A spin glass with unequal bonds on the square lattice, repeating every 25 sites

The infinite square lattice consists of the integer points (x, y), with metric R² = x² + y². Spins σ = ±1 have H = −Σ J σσ′, with bonds on the pairs at R² = 1. The couplings have periods (5,0) and (0,5). Counting x from 0 along each row, the rows y = 0 to 4 of a cell are abcde, fghij, klmno, pqrst, uvwxy. Two letters name a bond, which may cross into the next cell. Unless listed, J = 1.

Sample 1: J = −1 on ae, bc, bg, fk, hm, ij, ko, vw; J = 2 on af, cd, ch, hi, in, kl, lq, mr, ns; J = −3 on ej, jo, kp, pt, pu; J = 3 on bv, gl, lm, qv, st, ty.
Sample 2: J = −1 on au, cw, di, fk, qv, ty, xy; J = −2 on af, ch, vw; J = 2 on ae, bg, gl, mn, st, sx, uv; J = −3 on ej, fj; J = 3 on ey, kp, pt, pu, rs, rw, uy.
Sample 3: J = −1 on bv, de, in, mn, ns, qv, ty; J = −2 on dx, fj, gl; J = 2 on af, cd, fg, hi, jo, mr, pt, uy; J = −3 on au, hm, ot; J = 3 on ae, ej, ij, ko, kp, lm, lq, pq, rw, xy.
Sample 4: J = −1 on ab, ch, ey, lq, ot; J = −2 on au, ns, sx, uv, uy; J = 2 on fg, gl, hi, hm, ij, in, kl, mr, vw; J = −3 on bg, rw; J = 3 on af, cd, de, di, fk, gh, pt, wx.

Bound each sample's ground-state energy per cell, E₀, over all configurations of the infinite lattice.

Per cell, E = −S + 2W, where S is the sum of the strengths |J|, and W is that sum over the broken (positive) terms. A loop with a negative product of J is frustrated: it must break a bond. If such loops are weighted so that those through each term add to at most its strength, their total weight is at most W. Those tried here repeat no letter, and loops must close in the infinite lattice.

Sample 1 has S = 81. Its shortest candidates have 4 terms (abgf, aeyu, fglk, fjok, ghml, hinm, klqp, kotp, pqvu, qrwv), and the best weights give W ≥ 6. Breaking ae, fg, hm, ko, pq, qr in every cell would pay for these, but gives afjeyu no break. Allowing up to 6, 8 terms (32, 116 candidates) gives 41/6, 8.
The certificate puts weight 1 on fglk, hinm, klqp, kotp, bcwrqv, abvuyejf, aedxytpu, lmrsxwvq. So E₀ ≥ −81 + 2·8 = −65.
Setting σ = +1 only on a, b, f, j, p, q, v breaks au, fg, hm, ko, lq, qr, uv, so W = 8 and E₀ = −65. The shortest loops proved 75% of W. A ground state can break terms with spare strength only at zero density, and here these are af, bg, bv, cd, ch, di, ej, gh, gl, hi, ij, in, jo, kp, lm, mr, no, ns, pt, pu, qv, st, ty.

Sample 2 has S = 78. Its shortest candidates have 4 terms (abgf, abvu, aejf, aeyu, bchg, cdxw, deyx, fglk, pqvu, ptyu), and the best weights give W ≥ 8. Breaking af, au, bc, dx, fg, pq, ty in every cell would pay for these, but gives bghcwv no break. Allowing up to 6 terms (28 candidates) gives 9.
The certificate puts weight 2 on aejf; 1 on abvu, bchg, cdxw, fglk, pqvu, ptyu, ptsxyu. So E₀ ≥ −78 + 2·9 = −60.
Setting σ = −1 only on c, d, e, f, u, v, y breaks ae, bc, bv, dx, fg, pu, so W = 9 and E₀ = −60. The shortest loops proved 89% of W.

Sample 3 has S = 87. Its shortest candidates have 4 terms (aejf, aeyu, bcwv, cdxw, deji, fglk, fjok, hinm, ijon, kotp, pqvu, ptyu, qrwv, styx), and the best weights give W ≥ 11. Breaking cw, de, ey, fj, in, kl, pt, qv, st in every cell would pay for these, but gives fglqpk no break. Allowing up to 6, 8 terms (40, 132 candidates) gives 11, 12.
The certificate puts weight 2 on kotp; 1 on aejf, aeyu, cdxw, ijon, qrwv, styx, cdejih, fglqpk, afjidxyu, abglkoje. So E₀ ≥ −87 + 2·12 = −63.
Setting σ = −1 only on a, b, c, d, e, f, g, h, i, j, n, o breaks cw, de, ey, fj, fk, in, ko, qv, ty, so W = 12 and E₀ = −63. The shortest loops proved 92% of W. Strength is spare on au, bc, bv, fg, gh, hi, hm, lm, lq, mn, mr, ns, ot, pq, pu, rs, rw, uv, xy.

Sample 4 has S = 84. Its shortest candidates have 4 terms (abvu, aeyu, cdih, deyx, klqp, kotp, lmrq, mnsr, pqvu, ptyu, qrwv, styx), and the best weights give W ≥ 8. Breaking ab, ch, ey, kp, mn, pu, qr, ty in every cell would pay for these, but gives afgbvu no break. Allowing up to 6 terms (32 candidates) gives 9.
The certificate puts weight 1 on abvu, aeyu, cdih, kotp, lmrq, mnsr, pqvu, styx, bcdihg. So E₀ ≥ −84 + 2·9 = −66.
Setting σ = +1 only on b, p, q, r, s, t, u breaks bc, bv, ch, ey, kp, mr, qv, ty, so W = 9 and E₀ = −66. The shortest loops proved 89% of W.

All this took 0.4 s, with the cell's loops already listed.